Stability against breakup of charges (−1, +1, −2, +2) of masses (10, 3, 2, 1) in a plane

Four point charges move in a continuous plane, with H = Σ pᵢ²/2mᵢ + Σᵢ<ⱼ qᵢqⱼ/rᵢⱼ and ħ = 1. Particles 1 to 4 have charges −1, +1, −2, +2 and masses 10, 3, 2, 1. E is the bottom of the spectrum, at zero total momentum. Labels such as 12 name groups of particles. Is there a bound state, and by how much?

All bounds are rounded outwards (lower ones down, upper ones up), with T and the required −V rounded up. Percentages come from the printed numbers and, except the first trial function's, are rounded down.

By the HVZ theorem the continuum starts at the lowest breakup into two fragments. A trial energy proves binding only against lower bounds on those. A fragment with no attraction counts as 0, and a pair with attraction −g/r and ν = 1/mᵢ + 1/mⱼ has −2g²/ν. Triples are bounded below by a verified local energy (Barta) or by their pairs. Upper bounds come from Gaussians or from their own breakups. Rounded outwards:
12: g = 1, ν = 13/30, energy [−4.6154, −4.6153]
14: g = 2, ν = 1.1, energy [−7.2728, −7.2727]
23: g = 2, ν = 5/6, energy −9.6
34: g = 4, ν = 1.5, energy [−21.3334, −21.3333]
123: [−9.6138, −9.6000], not shown to be below its pair 23
124: [−7.2887, −7.2727], not shown to be below its pair 14
134: [−21.7119, −21.5387], at least 0.96% below its pair 34
234: [−21.8324, −21.6911], at least 1.6% below its pair 34

The breakups are:
fragments | their charges | energy
12 + 34 | 0, 0 | [−25.9488, −25.9486]
234 + 1 | +1, −1 | [−21.8324, −21.6911]
134 + 2 | −1, +1 | [−21.7119, −21.5387]
14 + 23 | +1, −1 | [−16.8728, −16.8727]
123 + 4 | −2, +2 | [−9.6138, −9.6000]
124 + 3 | +2, −2 | [−7.2887, −7.2727]
13 + 24 | −3, +3 | 0
The lowest is 12 + 34.

A first trial function is exp(−Σ aᵢⱼrᵢⱼ²), with a₁₂ = 8.3, a₁₄ = 0.035, a₂₃ = 0.061, a₃₄ = 11 and the rest zero. Its kinetic energy is Σaν ≈ (8.3 × 13/30 + 0.035 × 1.1 + 0.061 × 5/6 + 11 × 1.5) ≈ 20.19. Each ⟨1/r⟩ is √(2π/Ω), where Ω is the pair's resistance in a network of conductances aᵢⱼ: Ω₁₂ = 0.1202, Ω₁₃ = 10.48, Ω₁₄ = 10.50, Ω₂₃ = 10.44, Ω₂₄ = 10.47, Ω₃₄ = 0.09073. The potential energy is −7.230 + 2 × 0.7743 − 2 × 0.7736 − 2 × 0.7758 + 2 × 0.7747 − 4 × 8.322 ≈ −40.52. The total, about −20.33, is 22% short of −25.9488.

Sums of such Gaussians, with every aᵢⱼ locally optimized as a random search adds terms, under a growing cap on their widths, give in ball arithmetic the upper bounds U. Margins are relative, and rounded down.
Gaussians | U | margin below −25.9488 | seconds
1 | −20.35 | −21.6% | 0.07
3 | −24.57 | −5.32% | 0.2
8 | −25.80 | −0.574% | 0.6
20 | −26.4719 | 2.01% | 1.2
60 | −26.7262 | 2.99% | 2.8
200 | −26.7530 | 3.09% | 11

U first passes −25.9488 with 20 Gaussians. The system is bound, by at least 0.804. A separate splitting of H into triples gives E ≥ −29.936, so the binding energy is at most 3.99.

In the last trial state (⟨1/r⟩ is rounded so as to raise the energy, and ⟨r⟩ is uncertified):
pairs | qᵢqⱼ | ⟨1/r⟩ | ⟨r⟩ | ⟨r⟩ of the pair alone
12 | −1 | 8.1014 | 0.244 | 0.217
13 | +2 | 3.8217 | 0.416 | –
14 | −2 | 4.9004 | 0.410 | 0.275
23 | −2 | 5.4899 | 0.401 | 0.208
24 | +2 | 3.8297 | 0.441 | –
34 | −4 | 9.9816 | 0.204 | 0.188
Its potential energy is thus V ≤ −53.505, and its kinetic energy is found to be T ≤ 10.727/m₁ + 10.840/m₂ + 15.997/m₃ + 14.070/m₄. For other masses the same state, best dilated, gives E ≤ −V²/(4T). That proves binding if it's below each breakup whose fragments don't have opposite charges, since a 1/r tail binds any that do. For example:
change | T | E ≤ | those breakups ≥ | verdict
m₁ × 0.8 | 27.023 | −26.484 | −25.697 (12 + 34) | bound
m₁ × 1.25 | 26.540 | −26.966 | −26.173 (12 + 34) | bound
m₂ × 0.8 | 27.658 | −25.876 | −25.205 (12 + 34) | bound
m₂ × 1.25 | 26.032 | −27.492 | −26.788 (12 + 34) | bound
m₃ × 0.8 | 28.755 | −24.889 | −24.308 (12 + 34) | bound
m₃ × 1.25 | 25.155 | −28.451 | −27.473 (12 + 34) | bound
m₄ × 0.8 | 30.273 | −23.641 | −22.902 (12 + 34) | bound
m₄ × 1.25 | 23.941 | −29.894 | −29.231 (12 + 34) | bound
At the original masses it's enough that −V ≥ 52.698 > √(4 × 26.755 × 25.9488). The repulsions add up to at most 15.31 and can only raise thresholds, so they could all be 5.2% stronger.